A ladder of bounds on the lowest ¹A₁, ³A₁ and ³B₂ levels of two electrons on charges 1, 1/2, 1/2 and 1/2 (square, R = 3 bohr)

Two electrons move in the continuum around fixed point charges: X(1), X(2), X(3) and X(4) go round a square of side R, where R = 3. In atomic units Ĥ = h₁ + h₂ + 1/r₁₂, with h = −∇²/2 − 1/r_X(1) − (1/2)/r_X(2) − (1/2)/r_X(3) − (1/2)/r_X(4). Energies omit the Coulomb energy among the centres, 2·(1/4)/3 + 2·(1/2)/3 + (1/4)/4.243 + (1/2)/4.243 ≈ 0.677. The point group is C2v, with X(1) at (0, 0, 1.70), X(2) at (0, 2.12, −0.42), X(3) at (0, 0, −2.55) and X(4) at (0, −2.12, −0.42). In each of the sectors ¹A₁ (totally symmetric), ³A₁ and ³B₂ (transforming like y), the levels are E₀ ≤ E₁ ≤ …, with each multiplet counted once. Enclose E₀.

Bounds are rounded outwards (lower ones and ρ down, upper ones up). Percentage gaps come from the printed numbers.

The simplest bound unites the centres. With the hydrogen-like g_A = −∇²/2 − 2.5/r_A, h = (2/5)g_X(1) + (1/5)g_X(2) + (1/5)g_X(3) + (1/5)g_X(4), so dropping the repulsion and filling each g's shells gives at least −6.25 for singlets (1s²) and −3.90625 for triplets (1s 2s). The states of h below −0.148 are counted by the eigenvalues above 1 of its Birman–Schwinger kernel. Expanding that in 1540 Sturmians, with a bound on the rest, shows that eigenvalue number 30 is at most 0.962, so there are only 29: 12×a₁ + 7×b₂ + 7×b₁ + 3×a₂. Gaussian orbitals |i⟩ approximate those, and 5×a₁ + 3×b₂ + 2×b₁ + a₂ more allow for correlation. Bounds on their residuals prove h ≥ Σ eᵢ|i⟩⟨i| − 0.148(1 − P), where P projects on all 40. These are the main ones used below, with their radius about the centre of charge, their mean inverse distance from each kind of centre (which shows where they sit) and their e:

orbital | √⟨r²⟩ | ⟨1/r_X(1)⟩ | ⟨1/r_X(2)⟩ | ⟨1/r_X(3)⟩ | e
1a₁ | 2.15 | 0.92 | 0.38 | 0.28 | −0.9769
2a₁ | 2.83 | 0.45 | 0.39 | 0.53 | −0.6894
1b₂ | 3.08 | 0.34 | 0.48 | 0.30 | −0.6077
3a₁ | 3.9 | 0.32 | 0.34 | 0.43 | −0.4239
4a₁ | 4.9 | 0.31 | 0.24 | 0.22 | −0.4014
2b₂ | 4.6 | 0.28 | 0.26 | 0.25 | −0.3504
5a₁ | 5.2 | 0.24 | 0.24 | 0.22 | −0.3146
3b₂ | 6.7 | 0.19 | 0.22 | 0.17 | −0.2863

¹A₁ has 17·18/2 (a₁⊗a₁) + 10·11/2 (b₂⊗b₂) + 9·10/2 (b₁⊗b₁) + 4·5/2 (a₂⊗a₂) = 263 configurations. ³A₁ has 17·16/2 (a₁⊗a₁) + 10·9/2 (b₂⊗b₂) + 9·8/2 (b₁⊗b₁) + 4·3/2 (a₂⊗a₂) = 223 configurations. ³B₂ has 17·10 (a₁⊗b₂) + 9·4 (b₁⊗a₂) = 206 configurations. Without repulsion a configuration has its bare energy, the sum of its e. A state with an electron outside P is only known to lie above −0.9769 − 0.148 = −1.1249, a ceiling on every bound from these orbitals. Bazley's projection restores part of the repulsion: by Cauchy–Schwarz, 1/r₁₂ is at least the operator that is (Q r₁₂ Q)⁻¹ on a set Q of configurations and 0 elsewhere, so that replacement lowers every level.

Alone in Q, a configuration is lifted by 1/⟨r₁₂⟩, which is less than its true ⟨1/r₁₂⟩, while the others stay at their bare energies. The lowest few are:

sector | configuration | bare | ⟨r₁₂⟩ | bare + 1/⟨r₁₂⟩ | ⟨1/r₁₂⟩
¹A₁ | (1a₁)² | −0.9769 − 0.9769 = −1.9538 | 2.332 | −1.52 | 0.582
¹A₁ | 1a₁ 2a₁ | −0.9769 − 0.6894 = −1.6663 | 3.172 | −1.35 | 0.446
¹A₁ | 1a₁ 3a₁ | −0.9769 − 0.4239 = −1.4008 | 4.362 | −1.17 | 0.310
¹A₁ | (2a₁)² | −0.6894 − 0.6894 = −1.3788 | 3.461 | −1.09 | 0.389
³A₁ | 1a₁ 2a₁ | −0.9769 − 0.6894 = −1.6663 | 3.904 | −1.41 | 0.291
³A₁ | 1a₁ 3a₁ | −0.9769 − 0.4239 = −1.4008 | 4.449 | −1.18 | 0.263
³A₁ | 1a₁ 4a₁ | −0.9769 − 0.4014 = −1.3783 | 4.709 | −1.17 | 0.254
³A₁ | 1a₁ 5a₁ | −0.9769 − 0.3146 = −1.2915 | 5.330 | −1.10 | 0.222
³B₂ | 1a₁ 1b₂ | −0.9769 − 0.6077 = −1.5846 | 3.810 | −1.32 | 0.301
³B₂ | 1a₁ 2b₂ | −0.9769 − 0.3504 = −1.3273 | 4.708 | −1.11 | 0.253
³B₂ | 2a₁ 1b₂ | −0.6894 − 0.6077 = −1.2971 | 4.161 | −1.06 | 0.276
³B₂ | 1a₁ 3b₂ | −0.9769 − 0.2863 = −1.2632 | 6.618 | −1.11 | 0.180

With Q made of all configurations of the lowest orbitals (27 s in all), each sector's first two levels are bounded as follows:

orbitals | size of Q in ¹A₁ | E₀ ≥ | E₁ ≥ | size of Q in ³A₁ | E₀ ≥ | E₁ ≥ | size of Q in ³B₂ | E₀ ≥ | E₁ ≥
1 | 1 | −1.6663 | −1.5250 | 0 | −1.6663 | −1.4008 | 0 | −1.5846 | −1.3273
2 | 3 | −1.5350 | −1.4008 | 1 | −1.4102 | −1.4008 | 0 | −1.5846 | −1.3273
3 | 4 | −1.5325 | −1.4008 | 1 | −1.4102 | −1.4008 | 2 | −1.3273 | −1.3221
4 | 5 | −1.5313 | −1.4008 | 1 | −1.4102 | −1.4008 | 2 | −1.3273 | −1.3221
6 | 12 | −1.5259 | −1.3101 | 6 | −1.4060 | −1.2915 | 4 | −1.3273 | −1.3186
9 | 21 | −1.5253 | −1.3077 | 12 | −1.4045 | −1.2814 | 10 | −1.3171 | −1.2632
13 | 34 | −1.5243 | −1.3068 | 21 | −1.4036 | −1.1963 | 21 | −1.3153 | −1.1849
29 | 140 | −1.5223 | −1.3050 | 111 | −1.4020 | −1.1712 | 105 | −1.3137 | ceiling
34 | 199 | −1.5174 | −1.3016 | 165 | −1.3994 | −1.1688 | 156 | −1.3114 | ceiling
40 | 263 | −1.5131 | −1.2952 | 223 | −1.3972 | −1.1678 | 206 | −1.3086 | ceiling

For a normalized ψ of K symmetrized correlated Gaussians, λ = ⟨Ĥ⟩ is an upper bound and r = (Ĥ − λ)ψ is the residual. If λ < ρ ≤ E₁, then (Ĥ − E₀)(Ĥ − ρ) ≥ 0, which gives Temple's E₀ ≥ λ − ‖r‖²/(ρ − λ). Even with half its kinetic energy, h is certified to stay above −1.57. So with T the electrons' kinetic energy and any s > 0, Ĥ + c ≥ (T + s)/2 for c = 3.14 + s/2. Dividing the product by Ĥ + c discounts the residual's short wavelengths, and gives the weighted bound E₀ ≥ λ − μ(ρ + c)/(ρ − λ) for a certified μ ≥ 2⟨r|(T + s)⁻¹|r⟩. Both norms are rounded up far enough to cover the rounding of λ.

¹A₁ has ρ = −1.296, s = 1 and c = 3.64:

K | λ | ‖r‖² | μ | Temple's bound | weighted bound | seconds
4 | −1.480 | 0.279 | 0.0384 | −3.00 | −1.970 | 0.3
8 | −1.496 | 0.210 | 0.0146 | −2.55 | −1.668 | 0.6
16 | −1.5027 | 0.113 | 0.00367 | −2.050 | −1.5444 | 1.3
32 | −1.50410 | 0.0650 | 0.000875 | −1.817 | −1.51396 | 2.7
64 | −1.50441 | 0.0285 | 0.000128 | −1.642 | −1.50585 | 7.3
128 | −1.504458 | 0.0132 | 1.46×10⁻⁵ | −1.5678 | −1.504623 | 23
256 | −1.5044636 | 0.00444 | 1.55×10⁻⁶ | −1.5258 | −1.5044811 | 89

In the last row ρ − λ = 0.2084636, so the weighted bound subtracts 1.55×10⁻⁶·2.344/0.2084636 ≤ 0.0000175.

³A₁ has ρ = −1.168, s = 1 and c = 3.64:

K | λ | ‖r‖² | μ | Temple's bound | weighted bound | seconds
4 | −1.376 | 0.250 | 0.0241 | −2.58 | −1.663 | 0.2
8 | −1.3882 | 0.166 | 0.0103 | −2.143 | −1.5039 | 0.5
16 | −1.3932 | 0.117 | 0.00332 | −1.913 | −1.4297 | 1.0
32 | −1.39457 | 0.0606 | 0.000692 | −1.663 | −1.40213 | 2.2
64 | −1.39486 | 0.0272 | 0.000109 | −1.515 | −1.39605 | 6.0
128 | −1.394900 | 0.0120 | 1.32×10⁻⁵ | −1.4478 | −1.395044 | 20
256 | −1.3949047 | 0.00492 | 1.75×10⁻⁶ | −1.4166 | −1.3949238 | 77

In the last row ρ − λ = 0.2269047, so the weighted bound subtracts 1.75×10⁻⁶·2.472/0.2269047 ≤ 0.0000191.

³B₂ has ρ = −1.125, s = 1 and c = 3.64:

K | λ | ‖r‖² | μ | Temple's bound | weighted bound | seconds
4 | −1.291 | 0.205 | 0.0218 | −2.53 | −1.622 | 0.2
8 | −1.3007 | 0.160 | 0.00910 | −2.212 | −1.4310 | 0.4
16 | −1.3046 | 0.0891 | 0.00287 | −1.801 | −1.3448 | 0.9
32 | −1.30591 | 0.0462 | 0.000563 | −1.562 | −1.31374 | 2.1
64 | −1.30614 | 0.0185 | 8.89×10⁻⁵ | −1.409 | −1.30738 | 6.0
128 | −1.306174 | 0.00933 | 1.26×10⁻⁵ | −1.3577 | −1.306349 | 21
256 | −1.3061784 | 0.00394 | 2.05×10⁻⁶ | −1.3280 | −1.3062069 | 85

In the last row ρ − λ = 0.1811784, so the weighted bound subtracts 2.05×10⁻⁶·2.515/0.1811784 ≤ 0.0000285.

Here are the lower bounds together. In brackets is each one's gap to the best upper bound, relative to the ionization energy (the ion's ground energy, from a separate trial function, less this level's upper bound: −0.977 + 1.504 = 0.527 for ¹A₁, −0.977 + 1.394 = 0.417 for ³A₁, −0.977 + 1.306 = 0.329 for ³B₂).

method | ¹A₁ | ³A₁ | ³B₂
united centres | −6.25 (900%) | −3.907 (602%) | −3.907 (791%)
bare | −1.9538 (85%) | −1.6663 (65%) | −1.5846 (85%)
Bazley, one configuration | −1.6663 (31%) | −1.4102 (3.7%) | −1.3273 (6.4%)
Bazley, 40 orbitals | −1.5131 (1.6%) | −1.3972 (0.55%) | −1.3086 (0.74%)
Temple | −1.5258 (4.0%) | −1.4166 (5.2%) | −1.3280 (6.6%)
weighted | −1.5044811 (0.0033%) | −1.3949238 (0.0046%) | −1.3062069 (0.0087%)
E₀ ∈ | [−1.5044811, −1.5044636] | [−1.3949238, −1.3949047] | [−1.3062069, −1.3061784]

³A₁ − ¹A₁ is in [0.1095398, 0.1095764], and the first row whose bound on ³A₁ proves that order is "Bazley, one configuration". ³B₂ − ¹A₁ is in [0.1982567, 0.1983027], and the first row whose bound on ³B₂ proves that order is "Bazley, one configuration". Adding at most 0.677 for the centres puts ¹A₁ below −0.827, at least 0.202 below separated centres with one 1s electron on a charge 1 and one 1s electron on a charge 1/2 (−1/2 − 1/8 = −0.625), which is not the only way to break up. Adding at most 0.677 for the centres puts ³A₁ below −0.717, at least 0.092 below separated centres with one 1s electron on a charge 1 and one 1s electron on a charge 1/2. The lowest triplet is ³A₁, as the same methods give ³B₂ ≥ −1.3062069, ³B₁ ≥ −1.2065 and at least −1.1249 in every other sector. The last trial functions have these means, which are not bounds (Σ runs over the electrons, and equivalent centres are averaged):

state | kinetic energy | r₁₂ | 1/r₁₂ | Σ1/r_X(1) | Σ1/r_X(2) | Σ1/r_X(3)
¹A₁ | 0.628 | 3.53 | 0.348 | 1.357 | 0.783 | 0.681
³A₁ | 0.784 | 4.44 | 0.252 | 1.297 | 0.720 | 0.828
³B₂ | 0.697 | 4.43 | 0.256 | 1.156 | 0.819 | 0.568